Effective mass along ∇z from the ground state's density, in a base-centred orthorhombic lattice with space group Cmce

In the infinite continuum, H = −∇² + (∇²√ρ)/√ρ has ground state √ρ, where

ρ = 1 + 0.7 C₁ + 0.5 C₂
C₁ = cos x cos y cos z
C₂ = sin 2y sin z

The coordinates are the phases of the reciprocal basis vectors, in which ∇² = ∂x² + 1.5∂y² + 2∂z². For small k along ∇z the lowest band is φ|k|². Bound φ = m/m*, which is also a mean-field condensate's superfluid fraction at this density.

Bounds are rounded outwards (lower ones down, upper ones up). Percentages come from the printed numbers.

For periodic u, the state √ρ exp(iκ(z + u)) has energy κ²J, where J = ⟨ρ|∇(z + u)|²⟩ is a mean over the cell. The best u is exact to order κ², so φ = min J/2. Subdividing the cell proves 0.25 ≤ ρ ≤ 1.75, so φ ≥ 0.25. By Cauchy–Schwarz, any conserved current also gives a lower bound. A uniform one gives φ ≥ 1/⟨1/ρ⟩ ≥ 0.84, and straight streamlines (Leggett) the mean of each line's harmonic mean, φ ≥ 0.86. At fixed z, ρ averages to 1, so no u(z) improves on φ ≤ 1.

Any u has a residual r = ∇·ρ∇(z + u), and correcting it would lower J by exactly ⟨r (−∇·ρ∇)⁻¹ r⟩. Replacing ρ there by its extremes puts the minimum between J − R/0.25 and J − R/1.75, where R = ⟨r (−∇²)⁻¹ r⟩. These eleven waves are needed, with −∇²f = tf:

wave | t | mean square
f₁ = cos x cos y sin z | 4.5 | 1/8
f₂ = sin 2y cos z | 8 | 1/4
f₃ = cos x sin y | 2.5 | 1/4
f₄ = sin 2z | 8 | 1/2
f₅ = cos x sin y cos 2z | 10.5 | 1/8
f₆ = cos 2x sin 2z | 12 | 1/4
f₇ = cos 2y sin 2z | 14 | 1/4
f₈ = cos x sin 3y | 14.5 | 1/4
f₉ = cos 2x cos 2y sin 2z | 18 | 1/8
f₁₀ = cos x sin 3y cos 2z | 22.5 | 1/8
f₁₁ = cos 4y sin 2z | 32 | 1/4

∇z·∇C₁ = −2 f₁ and ∇z·∇C₂ = 2 f₂. So u = 0 has r = −1.4 f₁ + f₂ and R = 1.4²×(1/8)/4.5 + 1²×(1/4)/8 ≈ 0.08569, giving 0.828 ≤ φ ≤ 0.976, which gains nothing from below. Next vary u in f₁ and f₂.

−∇·(C₁∇f₁) = (1/2) f₄ + (3/4) f₆ + (7/8) f₇ + (9/8) f₉
−∇·(C₂∇f₁) = −(1/8) f₃ − (7/8) f₅ + (11/8) f₈ − (19/8) f₁₀
−∇·(C₁∇f₂) = (3/4) f₃ + (7/4) f₅ + (9/4) f₈ + (13/4) f₁₀
−∇·(C₂∇f₂) = f₄ − 4 f₁₁

With coefficients c₁ and c₂, J = 2 + 0.35 c₁ − 0.5 c₂ + 0.5625 c₁² + 2 c₂². Near its minimum, u = −0.31 f₁ + 0.12 f₂ has J ≈ 1.9144 and
r = −0.005 f₁ + 0.04 f₂ − 0.082375 f₃ + 0.0485 f₄ − 0.282625 f₅ + 0.16275 f₆ + 0.189875 f₇ + 0.024125 f₈ + 0.244125 f₉ − 0.641125 f₁₀ + 0.24 f₁₁.
Then R ≈ 0.00618 (its largest parts being 37% from f₁₀, 15% from f₅ and 11% from f₃), so 0.944 ≤ φ ≤ 0.956. The best u has the symmetry of ∇z·∇ρ, and all such waves up to a cutoff give:

symmetrized waves in u | J/2 ≤ | φ ≥ | φ ≤ | width/(1 − φ) | time
4 with t ≤ 8 | 0.9568 | 0.9454 | 0.9552 | 21% | 2 ms
9 with t ≤ 12.5 | 0.9560 | 0.9473 | 0.9547 | 16% | 0.8 ms
20 with t ≤ 24 | 0.9539 | 0.9517 | 0.9536 | 4.1% | 1 ms
46 with t ≤ 42 | 0.95337 | 0.95286 | 0.95330 | 0.94% | 14 ms
102 with t ≤ 72.5 | 0.953216 | 0.953149 | 0.953206 | 0.12% | 8 ms
227 with t ≤ 126 | 0.9531943 | 0.9531878 | 0.9531934 | 0.012% | 21 ms
504 with t ≤ 216 | 0.95319209 | 0.95319175 | 0.95319204 | 0.00062% | 66 ms

So 1.04910653 ≤ m*/m ≤ 1.04910686. Second order in ρ − 1 gives 1 − 0.08569/2, which is provably too high, by about 8.5% of 1 − φ. Along ∇x, φ lies in [0.9855, 0.9856], so that direction is lighter. Along ∇y, φ lies in [0.9270, 0.9271], so that direction is heavier.

Changing the modulation gives:

ρ | second order | certified φ
1 + 0.35 C₁ + 0.25 C₂ | 0.9893 | [0.9890, 0.9891]
1 + 0.5 C₂ | 0.9844 | [0.9839, 0.9840]
1 + 0.7 C₁ | 0.9728 | [0.9713, 0.9714]